Certifying the spin gap of a seven-site cluster with 12 bonds in the Hubbard model

The seven sites have one orbital each, and the 12 bonds are 1–2–…–7, 1–3, 1–7, 2–7, 3–7, 4–6 and 5–7. The Hamiltonian is H = −t Σ hᵢⱼ + U Σ nᵢ↑nᵢ↓, where hᵢⱼ = Σσ (c†ᵢσ cⱼσ + h.c.) hops along a bond. Here t = 1 and U = 8, so energies are in units of t.

For five electrons in this finite lattice model, E(S) is the lowest energy with total spin S. Which spin lies lowest, and by how much?

Bounds are rounded outwards (lower ones down, upper ones up). Gaps and percentages come from the rounded numbers.

The one-electron levels are −3.5550, −1.7477, −0.1189, 1 (twice), 1.2422 and 2.1795, so five free electrons leave an open shell, with one in the orbital at −0.1189. Site by site, the frontier orbital is (0.07, 0.07, −0.51, −0.65, 0.22, 0.22, 0.46) at −0.1189.

S | multiplets | free electrons | E(S) ≤ (numerical eigenvector)
1/2 | 490 | −10.72 | −7.241
3/2 | 224 | −7.98 | −5.950
5/2 | 21 | −3.42 | −3.421

The trial states suggest Δ = E(3/2) − E(1/2) ≈ 1.291, but a positive lower bound on Δ needs a lower bound on E(3/2) above −7.241. We minimize ⟨H⟩ over moments for which ⟨A†B⟩ is a positive semidefinite matrix, and verify the dual solution in interval arithmetic. The sector enters as ⟨A†Z⟩ = 0 for Z = Σnᵢ − 5 and the total Sᶻ − S and S⁺, which annihilate a multiplet's top state. Operators that lead to an impossible sector are set to annihilate the state. Moments are averaged over the four permutations of the sites that preserve H. Rung 0 draws A and B from 1, cᵢσ, nᵢ, nᵢ↑nᵢ↓, cᵢ↑cᵢ↓ and the spins Sᵢ, and each later rung adds a family, all together with adjoints, spin-rotated images and i ↔ j.

rung | added | moments | seconds | E(1/2) ≥ | E(3/2) ≥ | Δ ≥ | Δ ≤
0 | – | 165 and 165 | 0.1 | −10.725 | −7.977 | −0.736 | 4.775
1 | nᵢ↓cᵢ↑ on the 7 sites | 233 and 233 | 0.2 | −7.853 | −6.587 | 0.654 | 1.903
2 | Sᶻᵢcⱼ↑ + S⁻ᵢcⱼ↓ on the 12 bonds | 648 and 648 | 0.9 | −7.415 | −6.099 | 1.142 | 1.465
3 | Sᶻᵢcₖ↑ + S⁻ᵢcₖ↓ on the 9 pairs i, k two bonds apart | 1071 and 1071 | 3.5 | −7.360 | −6.070 | 1.171 | 1.410
4 | Sᶻᵢ(nⱼ↓ − ½)cⱼ↑ + S⁻ᵢ(nⱼ↑ − ½)cⱼ↓ on the 12 bonds | 1790 and 1790 | 10 | −7.289 | −5.988 | 1.253 | 1.339
5 | S⁺ᵢcⱼ↓ on the 12 bonds | 2543 and 2543 | 35 | −7.267 | −5.953 | 1.288 | 1.317
6 | nᵢcⱼ↑ on the 12 bonds | 3601 and 3601 | 69 | −7.258 | −5.951 | 1.290 | 1.308
7 | c†ᵢσ cⱼσ′ and cᵢσ cⱼσ′ on the 12 bonds | 3847 and 3847 | 142 | −7.256 | −5.951 | 1.290 | 1.306

Rung 1 is the first to prove Δ > 0, and the last bracket is 1.2% as wide as the expected gap. For the other spins, a certified diagonalization gives E(5/2) ≥ −3.422. So the ground state is a doublet, and these bounds put every other spin at least 1.290 higher. Here the sectors are small enough for verified Cholesky factorizations of H − E. With the numerical eigenvectors they give −7.2413 ≤ E(1/2) ≤ −7.2412 and −5.9501 ≤ E(3/2) ≤ −5.9500, so 1.2911 ≤ Δ ≤ 1.2913. The differences of each rung's two lower bounds, 1.266, 1.316, 1.290, 1.301, 1.314, 1.307 and 1.305 from rung 1 on, are only estimates. At rung 4, a rotation-invariant mixture with only ⟨S²⟩ ≥ 15/4 has 849 moments and gives E(3/2) ≥ −6.672, a loss of 0.684. Keeping Sᶻ = 3/2 but dropping the condition on S⁺ gives −5.989, a loss of 0.001.

Some uncertified moments at rung 7, beside the symmetry-averaged trial states', are:

moment | S = 1/2, optimum | S = 1/2, trial | S = 3/2, optimum | S = 3/2, trial
⟨Sᶻ₁⟩ | −0.019 | −0.022 | 0.011 | 0.010
⟨Sᶻ₃⟩ | 0.150 | 0.152 | 0.097 | 0.097
⟨Sᶻ₄⟩ | 0.308 | 0.315 | 0.398 | 0.398
⟨Sᶻ₅⟩ | −0.010 | −0.012 | 0.455 | 0.456
⟨Sᶻ₇⟩ | 0.099 | 0.102 | 0.073 | 0.073
⟨h₁₂⟩ | 1.036 | 1.040 | 0.977 | 0.978
⟨h₁₃⟩ | 0.822 | 0.826 | 0.842 | 0.842
⟨h₁₇⟩ | 0.730 | 0.729 | 0.852 | 0.853
⟨h₃₄⟩ | 0.637 | 0.630 | 0.666 | 0.666
⟨h₃₇⟩ | 0.332 | 0.328 | 0.544 | 0.545
⟨h₄₅⟩ | 0.559 | 0.554 | 0.205 | 0.204
⟨h₅₆⟩ | 1.079 | 1.083 | −0.146 | −0.147
⟨h₅₇⟩ | 0.733 | 0.732 | 0.472 | 0.471
electrons per orbital at −1.7477 | 1.680 | 1.683 | 1.134 | 1.134
electrons per orbital at −0.1189 | 0.994 | 0.995 | 0.950 | 0.950
electrons per orbital at 1.0000 | 0.173 | 0.171 | 0.533 | 0.533
electrons per orbital at 1.2422 | 0.105 | 0.104 | 0.081 | 0.081
electrons per orbital at 2.1795 | 0.083 | 0.086 | 0.076 | 0.076

For other values of U the first rungs give these lower bounds on Δ.

U | E(1/2) ≤ | E(3/2) ≤ | difference | rung 1 | rung 2 | rung 3 | rung 4 | rung 5
−8 | −21.421 | −14.417 | 7.004 | 6.259 | 6.548 | 6.621 | 6.744 | 6.895
−2 | −12.683 | −9.267 | 3.416 | 3.251 | 3.320 | 3.343 | 3.380 | 3.414
1 | −9.953 | −7.497 | 2.456 | 2.409 | 2.439 | 2.444 | 2.450 | 2.455
2 | −9.310 | −7.112 | 2.198 | 2.045 | 2.155 | 2.166 | 2.183 | 2.197
4 | −8.346 | −6.558 | 1.788 | 1.397 | 1.694 | 1.715 | 1.759 | 1.786
16 | −6.335 | −5.449 | 0.886 | 0.109 | 0.692 | 0.728 | 0.847 | 0.883